Which excitation classes a density-matrix bound needs: nitrosyl chloride (ClNO), (6e, 5o)

The model geometry is Cs, with these bond lengths in Å: N–Cl 1.96; N–O 1.13. Angle: O–N–Cl 114°. H is the Coulomb Hamiltonian of 6 electrons in the 5 natural orbitals of a ¹A′ CASSCF/cc-pVDZ solution, with 13 inner orbitals (11 a′, 2 a″) kept full. This finite model is defined by its integrals in double precision, and its lower bounds say nothing about the continuum.

Orbitals (Cs labels; main atomic weights):
1 (a′): nonbonding; N 2s 59%, N 2p 20%
2 (a′): σ(N–O); O 2p 54%, N 2p 41%
3 (a″): π(N–O); O 2p 59%, N 2p 40%
4 (a″): π*(N–O); N 2p 57%, O 2p 40%
5 (a′): σ*(N–O); N 2p 34%, O 2p 28%, N 2s 16%

The determinant Φ with occupations |22200⟩ lies at −588.7135 hartree. E is H's lowest singlet eigenvalue, in millihartree (mEh) from there, and −E will be called the correlation energy. If operators are sorted by whether each index is filled or empty in Φ, which classes tighten the lower bound?

Energy bounds are rounded outwards (lower ones down, upper ones up). The gaps and percentages that follow come from the printed numbers.

⟨H⟩ is linear in the one- and two-electron density matrices (the moments), so its minimum under conditions that every state obeys is a lower bound, here certified in interval arithmetic. The minimizing moments are called the optimum. With annihilators a, occupations n = a†a and their total N, ⟨B†B⟩ ≥ 0 for any linear combination B of monomials aa (D), a†a† (Q) or a†a (G). For aaa (T1) or a†aa (T2), the three-electron terms cancel in ⟨B†B + BB†⟩ ≥ 0. The moments are spin-invariant, and obey the sum rules ⟨X(N − 6)⟩ = ⟨XS_z⟩ = 0 for X = 1 or a†a.

Full CI (28 ¹A′ functions) gives a state Ψ with the leading weights |22200⟩ 0.9516, |22020⟩ 0.0286, |21111⟩ 0.0117, |20202⟩ 0.0041, |02220⟩ 0.0029, |20022⟩ 0.0005 and occupations 1.994, 1.979, 1.930, 0.076, 0.022. Ψ proves E ≤ −90.8019 and is numerically exact, so a lower bound's gap to that is its own slack. DQG gives E ≥ −93.49 in 0.03 s, a gap of 2.6881 mEh, or 3.0% of the correlation energy.

Write o for an annihilator on the filled orbitals 1, 2 and 3, and v for one on the empty 4 and 5. The column Φ has ⟨B†B⟩, or ⟨B†B + BB†⟩, in Φ for a monomial B on distinct spin orbitals. Moments are uncertified. Barring one class of monomials from the B of DQG gives:
class | monomials | Φ | E ≥ without it | factor on the gap
oo (D) | C(6,2) = 15 | 1 | −95.31 | ×1.68
ov (D) | 6×4 = 24 | 0 | −93.50 | ×1.00
vv (D) | C(4,2) = 6 | 0 | −95.31 | ×1.68
o†o† (Q) | C(6,2) = 15 | 0 | −98.72 | ×2.95
o†v† (Q) | 6×4 = 24 | 0 | −95.11 | ×1.60
v†v† (Q) | C(4,2) = 6 | 1 | −98.08 | ×2.71
o†o (G) | 6×6 = 36 | 0 | −97.79 | ×2.60
o†v (G) | 6×4 = 24 | 0 | −278.5 | ×69.8
v†o (G) | 4×6 = 24 | 1 | −277.7 | ×69.5
v†v (G) | 4×4 = 16 | 0 | −96.05 | ×1.95

Without vv, the optimum violates D, for example on orbitals 3 [π(N–O)], 4 [π*(N–O)] and 5 [σ*(N–O)]. Take B₁ = a₃↓a₃↑, B₂ = a₄↓a₄↑ and B₃ = a₅↓a₅↑.
rounded mean of | Ψ | optimum
B₁†B₁ = n₃↑n₃↓ | 0.9588 | 0.9583
B₂†B₂ = n₄↑n₄↓ | 0.0321 | 0.0364
B₃†B₃ = n₅↑n₅↓ | 0.0049 | 0.0054
B₁†B₂ = a†₃↑a†₃↓a₄↓a₄↑ | −0.1663 | −0.1744
B₁†B₃ = a†₃↑a†₃↓a₅↓a₅↑ | −0.0136 | −0.0293
B₂†B₃ = a†₄↑a†₄↓a₅↓a₅↑ | 0.0035 | −0.0019
For B = B₁ + 4B₂ + 4B₃, the last column gives ⟨B†B⟩ = 0.9583 + 16×0.0364 + 16×0.0054 − 8×0.1744 − 8×0.0293 − 32×0.0019 = −0.0633, against 0.2236 in Ψ.

Without o†o†, the optimum violates Q, for example on orbitals 1 [nonbonding], 3 [π(N–O)] and 4 [π*(N–O)]. Take B₁ = a†₄↑a†₄↓, B₂ = a†₃↑a†₃↓ and B₃ = a†₁↑a†₁↓.
rounded mean of | Ψ | optimum
B₁†B₁ = (1−n₄↑)(1−n₄↓) = 1 − n₄↑ − n₄↓ + n₄↑n₄↓ | 0.956 | 0.950
B₂†B₂ = (1−n₃↑)(1−n₃↓) = 1 − n₃↑ − n₃↓ + n₃↑n₃↓ | 0.029 | 0.032
B₃†B₃ = (1−n₁↑)(1−n₁↓) = 1 − n₁↑ − n₁↓ + n₁↑n₁↓ | 0.003 | 0.003
B₁†B₂ = a₄↓a₄↑a†₃↑a†₃↓ = a†₃↑a†₃↓a₄↓a₄↑ | −0.166 | −0.180
B₁†B₃ = a₄↓a₄↑a†₁↑a†₁↓ = a†₁↑a†₁↓a₄↓a₄↑ | −0.052 | −0.075
B₂†B₃ = a₃↓a₃↑a†₁↑a†₁↓ = a†₁↑a†₁↓a₃↓a₃↑ | 0.009 | −0.009
For B = B₁ + 3B₂ + 3B₃, the last column gives ⟨B†B⟩ = 0.950 + 9×0.032 + 9×0.003 − 6×0.180 − 6×0.075 − 18×0.009 = −0.427, against 0.098 in Ψ.

Without o†v, the optimum violates G, for example on orbitals 2 [σ(N–O)], 3 [π(N–O)], 4 [π*(N–O)] and 5 [σ*(N–O)]. Take B₁ = a†₄↑a₃↑, B₂ = a†₂↑a₅↑ and B₃ = a†₂↓a₅↓.
rounded mean of | Ψ | optimum
B₁†B₁ = n₃↑(1−n₄↑) = n₃↑ − n₃↑n₄↑ | 0.961 | 0.933
B₂†B₂ = (1−n₂↑)n₅↑ = n₅↑ − n₂↑n₅↑ | 0.010 | 0.063
B₃†B₃ = (1−n₂↓)n₅↓ = n₅↓ − n₂↓n₅↓ | 0.010 | 0.063
B₁†B₂ = a†₃↑a₄↑a†₂↑a₅↑ = −a†₂↑a†₃↑a₅↑a₄↑ | 0.043 | 0.243
B₁†B₃ = a†₃↑a₄↑a†₂↓a₅↓ = −a†₂↓a†₃↑a₅↓a₄↑ | 0.060 | 0.243
B₂†B₃ = a†₅↑a₂↑a†₂↓a₅↓ = −a†₂↓a†₅↑a₅↓a₂↑ | 0.005 | 0.000
For B = B₁ − 2B₂ − 2B₃, the last column gives ⟨B†B⟩ = 0.933 + 4×0.063 + 4×0.063 − 4×0.243 − 4×0.243 + 8×0.000 = −0.507, against 0.669 in Ψ.

Now add one three-index class to DQG. An eigenvalue is the least value of a condition's mean square over B with coefficients of norm 1, here at the DQG optimum (– if above −10⁻⁵).
class | monomials | Φ | eigenvalue | E ≥ | gap closed
ooo (T1) | C(6,3) = 20 | 1 | – | −93.49 | 0%
oov (T1) | C(6,2)×4 = 60 | 0 | −0.0012 | −92.99 | 19%
ovv (T1) | 6×C(4,2) = 36 | 0 | −0.00033 | −93.42 | 2.6%
vvv (T1) | C(4,3) = 4 | 1 | – | −93.49 | 0%
o†oo (T2) | 6×C(6,2) = 90 | 0 | −0.00013 | −93.45 | 1.5%
o†ov (T2) | 6×6×4 = 144 | 0 | −0.0013 | −92.606 | 33%
o†vv (T2) | 6×C(4,2) = 36 | 1 | – | −93.49 | 0%
v†oo (T2) | 4×C(6,2) = 60 | 1 | – | −93.49 | 0%
v†ov (T2) | 4×6×4 = 96 | 0 | −0.00081 | −92.93 | 21%
v†vv (T2) | 4×C(4,2) = 24 | 0 | – | −93.49 | 0%

Within o†ov, the DQG optimum violates T2, for example on orbitals 2 [σ(N–O)], 3 [π(N–O)], 4 [π*(N–O)] and 5 [σ*(N–O)]. Take B₁ = a†₃↓a₄↑a₂↑, B₂ = a†₃↓a₅↑a₃↑ and B₃ = a†₂↓a₄↑a₃↑ (braces are anticommutators).
rounded mean of | Ψ | DQG
{B₁†, B₁} = n₂↑(1−n₃↓)n₄↑ + (1−n₂↑)n₃↓(1−n₄↑) = n₃↓ − n₂↑n₃↓ + n₂↑n₄↑ − n₃↓n₄↑ | 0.03273 | 0.03670
{B₂†, B₂} = n₃↑(1−n₃↓)n₅↑ + (1−n₃↑)n₃↓(1−n₅↑) | 0.00738 | 0.00659
{B₃†, B₃} = (1−n₂↓)n₃↑n₄↑ + n₂↓(1−n₃↑)(1−n₄↑) | 0.00036 | 0.00010
{B₁†, B₂} = [(1−n₃↓) + n₃↓]a†₂↑a†₄↑a₅↑a₃↑ = a†₂↑a†₄↑a₅↑a₃↑ | 0.01414 | 0.01526
{B₁†, B₃} = −[n₄↑ + (1−n₄↑)]a†₂↑a†₂↓a₃↓a₃↑ = −a†₂↑a†₂↓a₃↓a₃↑ | −0.00244 | −0.00055
{B₂†, B₃} = −[n₃↑ + (1−n₃↑)]a†₂↓a†₅↑a₄↑a₃↓ = −a†₂↓a†₅↑a₄↑a₃↓ | −0.00138 | −0.00094
For B = B₁ − 2B₂ − 2B₃, the last column gives ⟨B†B + BB†⟩ = 0.03670 + 4×0.00659 + 4×0.00010 − 4×0.01526 + 4×0.00055 − 8×0.00094 = −0.00290, against 0.00585 in Ψ. Alone, this 3×3 block gives E ≥ −93.46, closing 1.1% of the gap.

Two classes in the same B also bring their cross terms. The best six of the 21 pairs within T1 or T2:
pair | their separate shares | E ≥ | gap closed
o†ov with v†oo | 33% and 0% | −92.121 | 51%
o†oo with v†ov | 1.5% and 21% | −92.308 | 44%
o†ov with v†vv | 33% and 0% | −92.358 | 42%
o†ov with v†ov | 33% and 21% | −92.403 | 40%
o†oo with o†ov | 1.5% and 33% | −92.425 | 40%
o†ov with o†vv | 33% and 0% | −92.604 | 33%

Across o†ov and v†oo, the DQG optimum violates T2, for example on orbitals 2 [σ(N–O)], 3 [π(N–O)], 4 [π*(N–O)] and 5 [σ*(N–O)]. Take B₁ = a†₄↓a₃↑a₂↑, B₂ = a†₃↓a₄↑a₂↑ and B₃ = a†₃↓a₅↑a₃↑.
rounded mean of | Ψ | DQG
{B₁†, B₁} = n₂↑n₃↑(1−n₄↓) + (1−n₂↑)(1−n₃↑)n₄↓ = n₄↓ + n₂↑n₃↑ − n₂↑n₄↓ − n₃↑n₄↓ | 0.95229 | 0.95032
{B₂†, B₂} = n₂↑(1−n₃↓)n₄↑ + (1−n₂↑)n₃↓(1−n₄↑) | 0.03273 | 0.03670
{B₃†, B₃} = n₃↑(1−n₃↓)n₅↑ + (1−n₃↑)n₃↓(1−n₅↑) | 0.00738 | 0.00659
{B₁†, B₂} = −[n₂↑ + (1−n₂↑)]a†₃↑a†₃↓a₄↓a₄↑ = −a†₃↑a†₃↓a₄↓a₄↑ | 0.16626 | 0.17423
{B₁†, B₃} = −[n₃↑ + (1−n₃↑)]a†₂↑a†₃↓a₅↑a₄↓ = −a†₂↑a†₃↓a₅↑a₄↓ | 0.06048 | 0.06185
{B₂†, B₃} = [(1−n₃↓) + n₃↓]a†₂↑a†₄↑a₅↑a₃↑ = a†₂↑a†₄↑a₅↑a₃↑ | 0.01414 | 0.01526
For B = B₁ − 9B₂ + 12B₃, the last column gives ⟨B†B + BB†⟩ = 0.95032 + 81×0.03670 + 144×0.00659 − 18×0.17423 + 24×0.06185 − 216×0.01526 = −0.07592, against 0.07074 in Ψ. Alone, this 3×3 block gives E ≥ −93.42, closing 2.6% of the gap.

Across o†oo and v†ov, the DQG optimum violates T2, for example on orbitals 2 [σ(N–O)], 3 [π(N–O)] and 5 [σ*(N–O)]. Take B₁ = a†₃↓a₃↑a₂↑ and B₂ = a†₅↓a₅↑a₂↑.
rounded mean of | Ψ | DQG
{B₁†, B₁} = n₂↑n₃↑(1−n₃↓) + (1−n₂↑)(1−n₃↑)n₃↓ = n₃↓ + n₂↑n₃↑ − n₂↑n₃↓ − n₃↑n₃↓ | 0.0038 | 0.0029
{B₂†, B₂} = n₂↑n₅↑(1−n₅↓) + (1−n₂↑)(1−n₅↑)n₅↓ | 0.0007 | 0.0004
{B₁†, B₂} = [n₂↑ + (1−n₂↑)]a†₃↑a†₅↓a₅↑a₃↓ = a†₃↑a†₅↓a₅↑a₃↓ | 0.0014 | 0.0015
In the last column the cross term's size exceeds the Cauchy–Schwarz limit √(0.0029×0.0004) = 0.0011. For B = B₁ − 2B₂, ⟨B†B + BB†⟩ = 0.0029 + 4×0.0004 − 4×0.0015 = −0.0015, against 0.0010 in Ψ. Alone, this 2×2 block gives E ≥ −93.44, closing 1.9% of the gap.

From the best pair, classes are added according to the eigenvalue that they expose at the last optimum.
added | eigenvalue | spin-adapted operators | E ≥ | gap over −E | DQG gap closed | seconds
o†ov, v†oo | −0.0024 | 78 | −92.121 | 1.5% | 51% | 0.04
v†vv | −0.00055 | 88 | −91.741 | 1.0% | 65% | 0.04
o†oo | −0.0011 | 124 | −91.197 | 0.44% | 85% | 0.07
v†ov | −0.00069 | 160 | −90.9752 | 0.19% | 94% | 0.1
o†vv | −0.00018 | 175 | −90.8819 | 0.088% | 97% | 0.1
ooo, oov, ovv, vvv | not calculated | 225 | −90.8790 | 0.085% | 97% | 0.1

With 35% of the operators, o†ov and v†oo bring 52% of what all of T1 and T2 bring.